A moment bootstrap for the Hubbard model on the honeycomb lattice with second-neighbour bonds at n = 1

Spin-½ electrons move on an infinite two-dimensional lattice with sites A and B in each cell. Each cell's bonds, with the far end's cell offset in brackets, are of two types:
  α (first neighbours): A–B, B–A(1,0), B–A(0,1), with t = 1
  β (second neighbours): A–A(1,0), B–B(1,0), A–A(0,1), B–B(0,1), A–A(1,−1), B–B(1,−1), with t = −0.2
Each site has nine bonds.

  H = −Σ_bonds t T_ij + Σ_sites U d_i,

with T_ij = Σ_σ (c†_iσ c_jσ + h.c.), n_i = n_i↑ + n_i↓ and d_i = n_i↑ n_i↓. Here U = 6. There is n = 1 electron per site, and e is the ground-state energy per site. Which families of operators raise the lower bound on e most?

Bounds on e are rounded outwards (lower ones down, upper ones up). Gaps and percentages come from the rounded bounds.

For any operators O_a, the matrix ⟨O_a† O_b⟩ is positive semidefinite. The expectation values (moments) of a ground state averaged over the symmetries of H obey this. So the least energy of all symmetric moments that do, and that have the given density, is a lower bound, which a sum of squares certifies. Sites are named by position, so B10 is site B of cell (1,0). The equation of motion
  [c↑(A11), H] = 0.2 [c↑(A01) + c↑(A02) + c↑(A10) + c↑(A12) + c↑(A20) + c↑(A21)] − [c↑(B01) + c↑(B10) + c↑(B11)] + 6 n↓(A11) c↑(A11)
suggests which O to try.

Positive density matrices on single bonds, kept throughout, give e ≥ −2.9599. At that optimum the amplitudes g = ⟨c†_i↑ c_j↑⟩ around a site have Σg² = 9 × 0.4709² ≈ 1.996, above Pauli's limit ⟨n↑⟩(1 − ⟨n↑⟩) = 0.500 × 0.500 ≈ 0.250. Operators are taken from windows: those of radius 0 to 2, counted in bonds, around the sites A00 B00 A01 A10 hold 4, 19 and 46 sites. Taking as O every c_i and c†_i in the largest window gives −1.3561. That optimum has Σg² = 3 × 0.2636² + 6 × 0.00002² ≈ 0.208. The site is empty, spin up, spin down or doubly occupied with probabilities 0.03755, 0.46245, 0.46245 and 0.03755, for which Cauchy–Schwarz allows 0.46245(√0.03755 + √0.03755)² ≈ 0.069, so no state has these moments. Adding b_iσ = (2n_i,−σ − 1)c_iσ gives −0.7511. With windows of radius 0, 1 and 2 this bound is −0.9444, −0.7611 and −0.7511.

Upper bounds come from trial states. Uncorrelated sites, filled at random so as to minimize just the on-site terms, have energy 0. A Hartree–Fock state (local spins up to 0.42, hardly any net spin) gives e ≤ −0.4748. Separate strips holding 13/18 of the bonds, in matrix-product states of bond dimension 120, give e ≤ −0.4909. A gap is the distance from a lower bound to −0.4909, relative to the energy 0.4909 gained over the uncorrelated sites.

Each round now tries every remaining family and keeps the best. One-site operators fill the window of radius 1, and the others that of radius 0, which has 6 bonds. Here a pair i, j is a bond; a triple i, j, k is any three connected sites; ñ_i = n_i − 1; S is the spin. Adjoints and all spin components are included. The 4-site ρ is the density matrix of the sites A00 B00 A01 A10. A ground state also has ⟨[H, O]⟩ = 0, which is tried for number-conserving O of low degree whose equation needs no new moments. Each entry is the rise of the rounded lower bound, in percent of the distance 0.2602 from −0.7511 to the upper bound, and 0 stands for anything under 0.05.
family | new moments at first | round 1 | round 2 | round 3 | round 4 | round 5 | round 6
{n_i, n_i², S_i, c†_i c_j} | 90 | 1.3 | 0 | 1.3 | 0 | 0.1 | 0
{c_i c_i, c_i c_j} | 32 | 0 | 0 | 0 | 0 | 0 | 0
ñ_i c_j | 147 | 10.5 | 1.3 | 2.0 | 0.5 | 0.4 | 0.5
S_i c_j | 148 | 35.5 | kept | kept | kept | kept | kept
c†_i c_j c_j | 151 | 1.9 | 0.4 | 0.9 | 0.7 | kept | kept
{c†_i b_j, b†_i b_j} | 48 | 0 | 0 | 0.1 | 0 | 0 | 0
S_i b_j | 148 | 18.6 | 2.4 | kept | kept | kept | kept
c†_i c_j c_k | 374 | 3.4 | 0.8 | 2.2 | 0.4 | 0.8 | kept
c_i c_j c_k | 18 | 0 | 0 | 0 | 0 | 0 | 0
4-site ρ | 190 | 15.2 | 1.7 | 4.3 | kept | kept | kept
⟨[H, O]⟩ = 0 | 0 | 0 | 0.2 | 0.1 | 0 | 0 | 0.5
Once S_i b_j is in, the gain from 4-site ρ grows from 1.7% to 4.3%. Once S_i b_j is in, the gain from c†_i c_j c_k grows from 0.8% to 2.2%. Most of what S_i b_j offered in round 1 is also supplied by S_i c_j. Most of what 4-site ρ offered in round 1 is also supplied by S_i c_j.

In the ladder each row adds to those above it. The last columns are some uncertified means at one optimum. Sums and limits use their unrounded values.
added | moments | largest matrix | seconds for this solve alone | lower bound | gap | d_i | T_ij on α | T_ij on β | S_i·S_j on α | S_i·S_j on β | Σg² | its Cauchy–Schwarz limit
bonds only | 18 | 4 | <0.1 | −2.9599 | 503% | 0.166 | 1.884 | −1.884 | −0.501 | −0.501 | 1.996 | 0.222
c_i | 42 | 46 | <0.1 | −1.3561 | 176% | 0.038 | 1.054 | −0.00007 | −0.694 | −0.232 | 0.208 | 0.069
b_i | 96 | 92 | 0.3 | −0.7511 | 53% | 0.072 | 0.763 | −0.063 | −0.491 | −0.204 | 0.111 | 0.123
S_i c_j | 244 | 104 | 0.5 | −0.6588 | 34% | 0.081 | 0.755 | −0.020 | −0.291 | 0.112 | 0.107 | 0.136
S_i b_j | 388 | 116 | 0.8 | −0.6526 | 33% | 0.082 | 0.755 | −0.021 | −0.286 | 0.102 | 0.107 | 0.137
4-site ρ | 544 | 116 | 1 | −0.6414 | 31% | 0.083 | 0.750 | −0.023 | −0.285 | 0.104 | 0.106 | 0.138
c†_i c_j c_j | 677 | 128 | 2 | −0.6395 | 30% | 0.083 | 0.748 | −0.024 | −0.285 | 0.103 | 0.105 | 0.138
c†_i c_j c_k | 1013 | 152 | 4 | −0.6374 | 30% | 0.083 | 0.746 | −0.023 | −0.286 | 0.104 | 0.105 | 0.138
ñ_i c_j | 1146 | 164 | 5 | −0.6360 | 30% | 0.083 | 0.746 | −0.022 | −0.287 | 0.104 | 0.104 | 0.138
all the others at once | 1304 | 164 | 4 | −0.6338 | 29% | 0.084 | 0.750 | −0.017 | −0.289 | 0.109 | 0.106 | 0.139
A spin with nine neighbours has Σ_j S_i·S_j ≥ −2.75. In the row 'b_i', a site holds a spin with probability 0.856, which allows −2.354, yet the sum is −2.700. The later rows respect this to 0.01.

From the bound −0.6360 after round 6, leaving out c_i costs 0.1115; b_i costs 0.0732; S_i c_j costs 0.0332; S_i b_j costs 0.0099; 4-site ρ costs 0.0052; c†_i c_j c_j costs 0.0027; c†_i c_j c_k costs 0.0024; ñ_i c_j costs 0.0014.

The gap 0.1429 of the best bound splits among the terms of H by the difference of their uncertified means:
term | coefficient per site | mean in the bound | in the best trial state | part of the gap
d_i | 6 | 0.0836 | 0.0689 | −0.088
T_ij on α bonds | −1.5 | 0.7499 | 0.6002 | 0.225
T_ij on β bonds | 0.6 | −0.0171 | −0.0068 | 0.006

Result: −0.6338 ≤ e ≤ −0.4909, a gap of 29%. The best mean-field energy found, −0.4748, is too high by 0.0161 to 0.1590.